Moment hierarchy for the mixed-spin (3/2, 1) Heisenberg model on the Cairo pentagonal lattice, J = (1, 0.6)

Spins 3/2 (A sites) and 1 (B sites) sit on the infinite Cairo pentagonal lattice (the dual of the tiling 3².4.3.4). Its 2D cell has six sites (A1, A2, B1 to B4), and B2(0,−1) is B2 shifted by (0,−1) cells. Each cell's ten bonds form two symmetry classes:
class 1, J₁ = 1: A1–B1, A1–B2(0,−1), A1–B3, A1–B4, A2–B1(1,0), A2–B2, A2–B3, A2–B4(1,1) (making a connected net)
class 2, J₂ = 0.6: B1–B2, B3–B4(1,0) (making dimers)
H = Σ J Sᵢ·Sⱼ counts each bond once, with ħ = 1. Bound the ground-state energy per site, e.

Bounds and proved ranges are rounded outwards (lower ends down, upper ends up). Gaps and percentages come from the printed numbers.

Let c₁, c₂ be the means of ⟨S·S⟩ over each class. Then e = (4/3)c₁ + 0.2 c₂. Squares give a first bound. Their four-spin terms cancel by S×S = iS, and an unbonded pair is given its extreme S·S.
Let S be A1's spin, and L₁ the sum over B1, B2(0,−1), B3, B4. For U = −5S − 1.5 L₁ + iS×L₁ and V = 7.5 + S·L₁,
  0 ≤ U†·U + V² = 150 + 36S·L₁ + 6L₁².
On average S·L₁ = 4c₁ and L₁² ≤ 20, so 144c₁ ≥ −270.
Let S be B1's spin, and L₁ the sum over A1, A2(−1,0) and L₂ the spin of B2. For U = −5S − L₁ − L₂ + iS×(L₁ + L₂) and V = 5 + S·(L₁ + L₂),
  0 ≤ U†·U + V² = 75 + 27S·L₁ + 27S·L₂ + 3L₁² + 6L₁·L₂ + 3L₂².
On average S·L₁ = 2c₁, S·L₂ = c₂, L₁² ≤ 12, L₁·L₂ ≤ 3 and L₂² = 2, so 54c₁ + 27c₂ ≥ −135.
Multiplying by 0.006481 and 0.007407 and adding gives e ≥ −2.74982 + R, with the remainder R = 0.0001 c₁ + 0.00002 c₂ (rounded away from zero). Since c₁ ≥ −5/2 and c₂ ≥ −2, R ≥ −0.00029. So e ≥ −2.7502.

Any state bounds e from above. These repeat a unit along the given cell vectors, perhaps with commuting or disjoint gates on top, so that interval arithmetic can evaluate them on the infinite lattice.
optimized unit | repeated by | e ≤
six unentangled spins | (1,0) (0,1) | −1.8 + 10⁻⁶
six spins with 10 commuting gates exp(−iθSᶻSᶻ), one a bond, in local axes | (1,0) (0,1) | −2.1329
one 9-site, one 8-site and one 7-site cluster | (2,0) (0,2) | −2.0737
one 9-site, one 8-site and one 7-site cluster joined by nine 2-site gates | (2,0) (0,2) | −2.1717

The matrix ⟨P†Q⟩ over any list of operators is positive semidefinite in every state. A ground state averaged over symmetries keeps its energy, so entries can be equated under translations and 8 point operations, and many vanish or coincide by spin symmetries and time reversal. Optimizing over the remaining entries, or moments, is a semidefinite program, whose dual certificate is verified in interval arithmetic. Lists are centred on A1 and B1, with 1 included, and reach is the sum of an operator's sites' distances from the centre, in bonds. For example, with A1, B1, B3 as sites 0 to 2, the matrix's real part, summed over components, includes
P \ Q | S₀ | S₁ | S₂ | iS₀×S₁ | iS₀×S₂
S₀ | 15/4 | c₁ | c₁ | −c₁ | −c₁
S₁ | c₁ | 2 | ⟨S₁·S₂⟩ | c₁ | 0
S₂ | c₁ | ⟨S₁·S₂⟩ | 2 | 0 | c₁
iS₀×S₁ | −c₁ | c₁ | 0 | 15/2 − c₁ − ⟨(S₀·S₁)²⟩ | (15/4)⟨S₁·S₂⟩ − Re⟨(S₀·S₁)(S₀·S₂)⟩
iS₀×S₂ | −c₁ | 0 | c₁ | (15/4)⟨S₁·S₂⟩ − Re⟨(S₀·S₁)(S₀·S₂)⟩ | 15/2 − c₁ − ⟨(S₀·S₂)²⟩

rung | operators added (how many at each centre) | moments | e ≥ | relative gap to −2.1717 | uncertified c₁, c₂ | seconds
1 | Sᵢ to reach 1 (5+4) | 6 | −4.0515 | 87% | −2.74, −2.00 | <0.1
2 | Sᵢ to reach 4 (41+39) | 67 | −3.2515 | 50% | −2.74, 2.00 | <0.1
3 | Sᵢ·Sⱼ on bonds to reach 6 (32+31) | 146 | −3.2515 | 50% | −2.74, 2.00 | <0.1
4 | Sᵢ×Sⱼ on bonds to reach 6 (32+31) | 291 | −2.3282 | 7.2% | −1.78, 0.25 | 0.2
5 | rank-2 SᵢSⱼ on bonds to reach 6 (32+31) | 291 | −2.3282 | 7.2% | −1.78, 0.25 | 0.2
6 | products of spins two steps apart to reach 3 (66+51) | 827 | −2.2868 | 5.3% | −1.71, −0.06 | 0.7
7 | three-spin products to reach 3 (56+44) | 1339 | −2.2660 | 4.3% | −1.74, 0.25 | 1
8 | Sᵢ to reach 6 (85+84); Sᵢ·Sⱼ on bonds to reach 8 (56+53); Sᵢ×Sⱼ on bonds to reach 10 (88+84); rank-2 SᵢSⱼ on bonds to reach 8 (56+53); products of spins two steps apart to reach 6 (258+237); three-spin products to reach 6 (152+144) | 6844 | −2.2535 | 3.8% | −1.75, 0.40 | 110
Rank 2 is the symmetric traceless part of the tensor product, and pairs two steps apart get all three products. Three-spin products live on connected triples, as Sᵢ(Sⱼ·Sₖ) and Sᵢ·(Sⱼ×Sₖ). The levels of a bond require c₁ ≥ −2.5, but rungs 1, 2 and 3 have −2.74, −2.74 and −2.74. Rung 4 has −1.78.

Starting from rung 7's −2.2660, each group of operators is either dropped or extended by one shell, and the extensions' gains were used to choose rung 8:
operators | e ≥ if dropped | next reach (how many) | moments | e ≥ if extended
Sᵢ | −2.3187 | 5 (61+59) | 1577 | −2.2651
Sᵢ·Sⱼ on bonds | −2.2772 | 7 (52+49) | 1453 | −2.2658
Sᵢ×Sⱼ on bonds | −2.3623 | 7 (52+49) | 1566 | −2.2626
rank-2 SᵢSⱼ on bonds | −2.2660 | 7 (52+49) | 1680 | −2.2660
products of spins two steps apart | −2.2828 | 4 (114+108) | 1852 | −2.2627
three-spin products | −2.2868 | 5 (104+96) | 2394 | −2.2628
Dropping Sᵢ×Sⱼ on bonds costs most, 0.0963 or 102% of that rung's gap.

Rung 8 raises the −2.7502 worked out above to −2.2535, with a separate certificate that isn't printed. So −2.2535 ≤ e ≤ −2.1717, which is 0.3717 to 0.4535 below the unentangled state's −1.8. Minimizing and maximizing a mean under rung 7 and e ≤ −2.1717 bounds it too.
symmetry-averaged mean | rung 8, uncertified | best trial state | proved range
c₁ | −1.750 | −1.741 | −1.802 to −1.470
c₂ | 0.400 | 0.750 | −1.057 to 0.945
S·S on A1–B2 (2 steps) | −0.758 | not run | −1.453 to 0.695
S·S on A1–A2 (2 steps) | 1.488 | not run | 0.247 to 2.101
S·S on A1–B1(1,0) (3 steps) | −0.928 | not run | −1.534 to 0.620
S·S on A1–A1(1,0) (3 steps) | 1.090 | not run | −1.524 to 2.149
S·S on A1–B1(−1,0) (4 steps) | −0.661 | not run | not run

At other values of J₂, rung 7 and a state with commuting gates, its repeating unit and angles chosen afresh for each row, give these bounds, beside the rung's uncertified means:
J₂ | e ≥ | e ≤ | relative gap | c₁ | c₂ | S·S on A1–B2
0 | −2.4025 | −2.3051 | 4.2% | −1.80 | 0.80 | −1.18
0.2 | −2.3503 | −2.2472 | 4.6% | −1.80 | 0.76 | −1.13
0.4 | −2.3016 | −2.1898 | 5.1% | −1.79 | 0.68 | −1.03
0.8 | −2.2773 | −2.0765 | 9.7% | −1.61 | −0.48 | −0.01
1 | −2.3217 | −2.0564 | 13% | −1.54 | −0.82 | 0.34
1.4 | −2.4560 | −2.2179 | 11% | −1.44 | −1.15 | 0.70